4 particles with the Yukawa repulsion exp(−2r)/r in a periodic 3D cell

4 identical classical particles lie in a periodic cell of volume 4, which is a 1 : 1 : √2 box. They and their images interact by v(r) = exp(−2r)/r. Enclose e₀, the least value of the energy per particle e.

Bounds, including those on the frustration, are rounded outwards (lower ones down, upper ones up). Gaps come from the printed bounds.

The edges are 1.414, 1.414, 2, and the wave exp(2πik·x) with indices (n₁ n₂ n₃) has k² = q/4, where q = 2n₁² + 2n₂² + n₃². Take Ewald's split v = s + w with s = ∫ exp(−τr²) exp(−1/τ) dτ/√(πτ) over τ > π, and let a hat denote the Fourier transform. Then e = b + ½ Σ s(r) + ½ Σ m ŵ(k). The first sum is over a particle's partners and images, averaged over particles, and the second over k ≠ 0, with m = |Σ exp(2πik·x)|²/16. The constant is b = [ŵ(0) − w(0)]/2 = 0.840121803. Both sums are nonnegative, and a particle's own images give 0.000420, so e₀ ≥ 0.8405.

A Bravais lattice fits if its reciprocal basis has integer indices with determinant ±4. The best found are:
basis | q | first three r (partners) | ½ Σ s | ½ Σ m ŵ | e, at most
(1 −1 0) (1 1 0) (1 0 2) | 4, 4, 6 | 1 (2), 1.118 (8), 1.414 (4) | 0.02381359 | 0.02378607 | 0.88772147
(0 0 2) (1 1 1) (1 −1 1) | 4, 5, 5 | 1 (4), 1.225 (8), 1.414 (4) | 0.0246315 | 0.0230346 | 0.8877880
(1 1 0) (0 0 2) (1 −1 −1) | 4, 4, 5 | 1 (4), 1.118 (4), 1.414 (4) | 0.02660 | 0.02567 | 0.89240
(1 1 0) (1 −1 0) (0 0 2) | 4, 4, 4 | 1 (6), 1.414 (12), 1.732 (8) | 0.0296 | 0.0285 | 0.8983
None of 304 numerical descents beats the first.

Following Delsarte and Yudin, move a function g(x) = Σ g_k cos(2πk·x)/4 from the first sum to the second. Both stay nonnegative if g lies below s summed over images and g_k ≥ −ŵ(k), and the bound rises by [g₀ − g(0)]/2. Linear programs find g, and Taylor bounds on boxes prove the inequality. Gaps are relative to the 0.0476 between b and the upper bound. Unused waves have g_k = 0, so their ½ Σ m ŵ is dropped, which is listed for the best trial on the same scale. The relaxed (dual) optimum can give an unused wave an impossible m ≤ −0.002, and the first with k² < 5.5 is named.
q up to | waves | lower bound | gap | dropped | violated | seconds
1 | 2 | 0.8536 | 72% | 50% | m(1 0 0) = −0.50 | 0.2
2 | 6 | 0.8628 | 52% | 50% | m(1 1 2) = −0.16 | 0.2
4 | 20 | 0.8731 | 31% | 12% | m(1 1 2) = −0.13 | 0.06
9 | 58 | 0.887395 | 0.69% | under 0.1% | m(2 1 0) = −0.34 | 0.2 (second of two passes)
14 | 122 | 0.88772073 | 0.0016% | under 0.1% | – | 0.07 (second of two passes)
So 0.88772073 ≤ e₀ ≤ 0.88772147. The smallest gaps also reflect the solver's tolerance, which tightens from row to row.

Some waves of the best certificate, with m averaged over those related by symmetry (uncertified; 0 means zero within the solvers' tolerance):
indices | number | q | k | ŵ | ŵ + g_k | m, relaxed | m, trial
(0 0 1) | 2 | 1 | 0.500 | 0.300 | 0.263 | 0 | 0
(1 0 0) | 4 | 2 | 0.707 | 0.0800 | 0.0468 | 0 | 0
(1 0 1) | 8 | 3 | 0.866 | 0.0258 | 5.4×10⁻⁵ | 0 | 0
(0 0 2) | 2 | 4 | 1.000 | 0.00908 | 8.0×10⁻⁷ | 0 | 0
(1 1 0) | 4 | 4 | 1.000 | 0.00908 | 0 | 1 | 1
(1 1 1) | 8 | 5 | 1.118 | 0.00338 | 2.0×10⁻⁷ | 0 | 0
(1 0 2) | 8 | 6 | 1.225 | 0.00130 | 0 | 1 | 1
(1 1 2) | 8 | 8 | 1.414 | 0.000206 | 8.9×10⁻⁶ | 0 | 0
(2 0 0) | 4 | 8 | 1.414 | 0.000206 | 0 | 1 | 1

The infinite fcc crystal has e = 0.88016954. This cell provably frustrates it, by between 0.00755 and 0.00756 per particle.